Lower bounds from smaller clusters, for charges (−1, −1, −1, −1, +3) of masses (5, 1.5, 1.5, 1.5, 1)

Five point charges move in continuous three-dimensional space, with H = Σ pᵢ²/2mᵢ + Σᵢ<ⱼ qᵢqⱼ/rᵢⱼ and ħ = 1. Particles 1 to 5 have charges −1, −1, −1, −1, +3 and masses 5, 1.5, 1.5, 1.5, 1. E is the bottom of the spectrum, at zero total momentum. No exclusion principle is imposed, as if identical particles were bosons or all had different internal states. Labels such as 15 name groups of particles. Bound E by splitting H.

Bounds are rounded outwards (lower ones down, upper ones up), with each ν in the sums over pairs rounded down. Gaps, and percentages of them, come from the printed numbers.

If H is split into pieces, E is at least the sum of their ground energies. An attraction −g/r with kinetic energy νk²/2, where the momentum k is conjugate to the separation, has the ground energy −g²/(2ν). An isolated pair has ν = 1/mᵢ + 1/mⱼ:
attracting pairs | g | ν | energy alone
15 | 3 | 1.2 | −3.75
25, 35, 45 | 3 | 5/3 | −2.7

Drop the repulsions (12, 13, 14, 23, 24, 34) and divide each particle's kinetic energy equally among its attractions. Rounded down, the pairs get ν₁₅ = 0.45; ν₂₅ = ν₃₅ = ν₄₅ = 11/12, so E ≥ −½[9/0.45 + 3 × 9/(11/12)] ≥ −24.728. Better, particle 5 gives 0.6 to 15, 0.14 to 25, 0.13 to 35 and 0.13 to 45. Then ν₁₅ = 0.8; ν₂₅ = 0.8066; ν₃₅ = ν₄₅ = 0.7966, and E ≥ −½[9/0.8 + 9/0.8066 + 2 × 9/0.7966] ≥ −22.502.

At zero total momentum p₁ can be eliminated, and any combination Σcₙpₙ with cⱼ − cᵢ = 1 (and c₁ = 0) is conjugate to the separation of i and j. A semidefinite program picks
k₁₅ = 0.485p₂ + 0.485p₃ + 0.485p₄ + p₅, ν₁₅ = 0.912
k₂₅ = −0.723p₂ + 0.009p₃ + 0.009p₄ + 0.277p₅, ν₂₅ = 1.244
k₃₅ = 0.009p₂ − 0.723p₃ + 0.009p₄ + 0.277p₅, ν₃₅ = 1.244
k₄₅ = 0.009p₂ + 0.009p₃ − 0.723p₄ + 0.277p₅, ν₄₅ = 1.244
To three decimals, Σνk² is 0.865p₂² + 0.865p₃² + 0.865p₄² + 1.198p₅² + 0.397p₂·p₃ + 0.397p₂·p₄ + 0.399p₂·p₅ + 0.397p₃·p₄ + 0.399p₃·p₅ + 0.399p₄·p₅, and twice the kinetic energy is 0.867p₂² + 0.867p₃² + 0.867p₄² + 1.2p₅² + 0.4p₂·p₃ + 0.4p₂·p₄ + 0.4p₂·p₅ + 0.4p₃·p₄ + 0.4p₃·p₅ + 0.4p₄·p₅. Unrounded, the latter minus the former is positive semidefinite. So E ≥ −½[9/0.912 + 3 × 9/1.244] ≥ −15.787.

A triple can also keep part of a repulsion. Each takes a positive part of the kinetic form, which fixes its three ν (rounded here, with their shares of the isolated values; the rest of each is spent in triples that lack that pair). Its energy is at least inf (hφ)/φ for its Hamiltonian h and any φ > 0 (Barta). Here log φ is a polynomial of 255 terms in compactified distances, and Bernstein expansions verify the infimum. With optimized shares:
125 (and likewise 135, 145): potential −1/r₁₅ − 1.17/r₂₅ + 1/r₁₂, with ν₁₅ = 0.3698 (31%), ν₂₅ = 0.5667 (34%), ν₁₂ = 0.1261 (15%). Its pair 15 alone would have −1.352, and the triple is above −1.5175.
235 (and likewise 245, 345): potential −0.915/r₂₅ − 0.915/r₃₅ + 1/r₂₃, with ν₂₅ = 0.4588 (28%), ν₃₅ = 0.4588 (28%), ν₂₃ = 0.1963 (15%). Its pair 25 alone would have −0.9124, and the triple is above −0.9317.
So E ≥ −3 × 1.5175 − 3 × 0.9317 ≥ −7.348.

From above, 300 correlated Gaussians give E ≤ −6.696, in ball arithmetic. Relative to that energy:
pieces | E ≥ | gap | seconds
pairs, equal shares | −24.728 | 269% | –
pairs, tuned shares | −22.502 | 236% | –
pairs, mixed momenta | −15.787 | 136% | 0.02
triples | −7.348 | 9.7% | 47
Thus −7.348 ≤ E ≤ −6.696, from the row for triples. Triples close 93% of the gap that pairs leave.

The rest is uncertified. The triples' own trial energies add up to −7.304, so up to about 6.7% of their gap comes from bounding them, and the rest from the splitting. With the repulsions dropped, the best triples would give about −15.5. In the Gaussian state the repulsion is 3.21 (12, 13, 14) and 2.15 (23, 24, 34), or 59% of the pairs' gap of 9.091. Each triple's mean in that state exceeds its bound. The last column is the loss, relative to |E|, of the best splitting without that triple and its copies.
triple | mean | excess, over all copies | loss without it
125 (×3) | −1.4091 | 0.3252 | 61%
235 (×3) | −0.8232 | 0.3255 | 42%

The relaxations' optimal ⟨1/r⟩, beside the Gaussian state's:
pairs | coupling | pairs' optimum | triples' optimum | Gaussians
12, 13, 14 | +1 | dropped | 0.96 | 1.07
15 | −3 | 3.29 | 2.4 | 2.47
23, 24, 34 | +1 | dropped | 0.59 | 0.715
25, 35, 45 | −3 | 2.41 | 1.3 | 1.26